Spectral gap of a quantum graph with 14 vertices and 20 wires

The wires are AB, AC, AM, BC, CJ, DK, EF, FH, GH, GI, IL, KN of length 1; BD, CE, DG, EH, FI, IJ, JK, JL of length 2. The Hamiltonian is −d²/dx², with ψ continuous and outgoing slopes that add up to zero at each vertex, so λ₁ = 0. Bound the gap λ₂. How far does it rise when two vertices are merged?

Bounds are rounded outwards (lower ones down, upper ones up). Percentages and ratios come from the printed bounds.

Cutting AM or KN disconnects the graph, so rearrangement compares it only with an interval of the same length 28 (Nicaise): λ₂ ≥ π²/784 ≥ 0.0125.

From above, take ψ linear on each wire, with A = 10, B = 9, C = 6, D = 7, E = −9, F = −11, G = −6, H = −11, I = −6, J = 3, K = 9, L = −4, M = 11, N = 10.

wire | ℓ | ∫ψ′² | ∫ψ | ∫ψ²
AB | 1 | 1 | 19/2 | 271/3
AC | 1 | 16 | 8 | 196/3
AM | 1 | 1 | 21/2 | 331/3
BC | 1 | 9 | 15/2 | 57
BD | 2 | 2 | 16 | 386/3
CE | 2 | 225/2 | −3 | 42
CJ | 1 | 9 | 9/2 | 21
DG | 2 | 169/2 | 1 | 86/3
DK | 1 | 4 | 8 | 193/3
EF | 1 | 4 | −10 | 301/3
EH | 2 | 2 | −20 | 602/3
FH | 1 | 0 | −11 | 121
FI | 2 | 25/2 | −17 | 446/3
GH | 1 | 25 | −17/2 | 223/3
GI | 1 | 0 | −6 | 36
IJ | 2 | 81/2 | −3 | 18
IL | 1 | 4 | −5 | 76/3
JK | 2 | 18 | 12 | 78
JL | 2 | 49/2 | −1 | 26/3
KN | 1 | 1 | 19/2 | 271/3
all | 28 | 741/2 | 2 | 1509

With its mean removed, λ₂ ≤ (741/2)/(1509 − 2²/28) = 5187/21124 ≤ 0.2456.

On all such functions, ∫ψ′² − 0.24∫ψ² has the diagonal (2.76, 2.18, 3.1, 1.6, 1.6, 2.18, 2.18, 2.18, 2.52, 1.94, 2.18, 1.26, 0.92, 0.92) and the off-diagonals −1.04 for ℓ = 1 and −0.58 for ℓ = 2. Of its pivots 2.76, 1.79, 1.56, 1.27, 1.36, 1.39, 1.91, −0.333, 6.42, 1.78, 1.42, 1.02, 0.120, 0.058, one is negative, so these functions' gap exceeds 0.24. The rest of a general ψ vanishes at the vertices, adds its energy without a cross term, and costs at least π²/4. By Cauchy–Schwarz, 1/λ₂ ≤ 1/0.24 + 4/π², so λ₂ ≥ 0.2187. Dividing the wires into equal elements, the same two arguments give:

length | nodes | lower | upper | width/upper | time
1 | 22 | 0.2332 | 0.2389 | 2.4% | 2 ms
1/2 | 50 | 0.2339 | 0.2354 | 0.64% | 3 ms
1/4 | 106 | 0.23418 | 0.23453 | 0.15% | 7 ms
1/8 | 218 | 0.234228 | 0.234316 | 0.038% | 40 ms

On a wire of length ℓ, a solution of energy k² is fixed by its end values, which allows an exact count. The number of levels below k² is Σ⌊kℓ/π⌋ plus the number of negative Gaussian pivots of the vertex matrix with diagonal Σ cot kℓ and off-diagonals −1/sin kℓ.

Here every kℓ is below π, so only the pivots count.

k | pivots, A to N | count
0.48398 | 5.71, 3.68, 3.21, 2.58, 2.77, 2.82, 3.90, −0.867, 11.6, 3.56, 2.84, 2.02, 0.224, 0.00023 | 1
0.48399 | 5.71, 3.68, 3.21, 2.58, 2.77, 2.82, 3.90, −0.867, 11.6, 3.56, 2.84, 2.02, 0.223, −8.0×10⁻⁵ | 2

The count alone gives 0.2342366 ≤ λ₂ ≤ 0.2342464, and its lower bound is 19 times the first one.

Merging is one constraint, so the new gap lies between λ₂ and λ₃. The same count gives λ₃ ≤ 0.3327, and is repeated for seven of the 91 pairs, starting where the trial ψ differs most.

merged | trial ψ at its vertices | new λ₂ ≥ | new λ₂ ≤ | change of midpoint
F with M | −11, 11 | 0.29728 | 0.29729 | +27%
B with E | 9, −9 | 0.32941 | 0.32942 | +41%
B with G | 9, −6 | 0.28357 | 0.28358 | +21%
K with L | 9, −4 | 0.26586 | 0.26587 | +14%
J with N | 3, 10 | 0.24352 | 0.24353 | +4.0%
A with D | 10, 7 | 0.23530 | 0.23531 | +0.45%
I with L | −6, −4 | 0.23793 | 0.23794 | +1.6%

Among these, the largest rise is 41%, for B with E.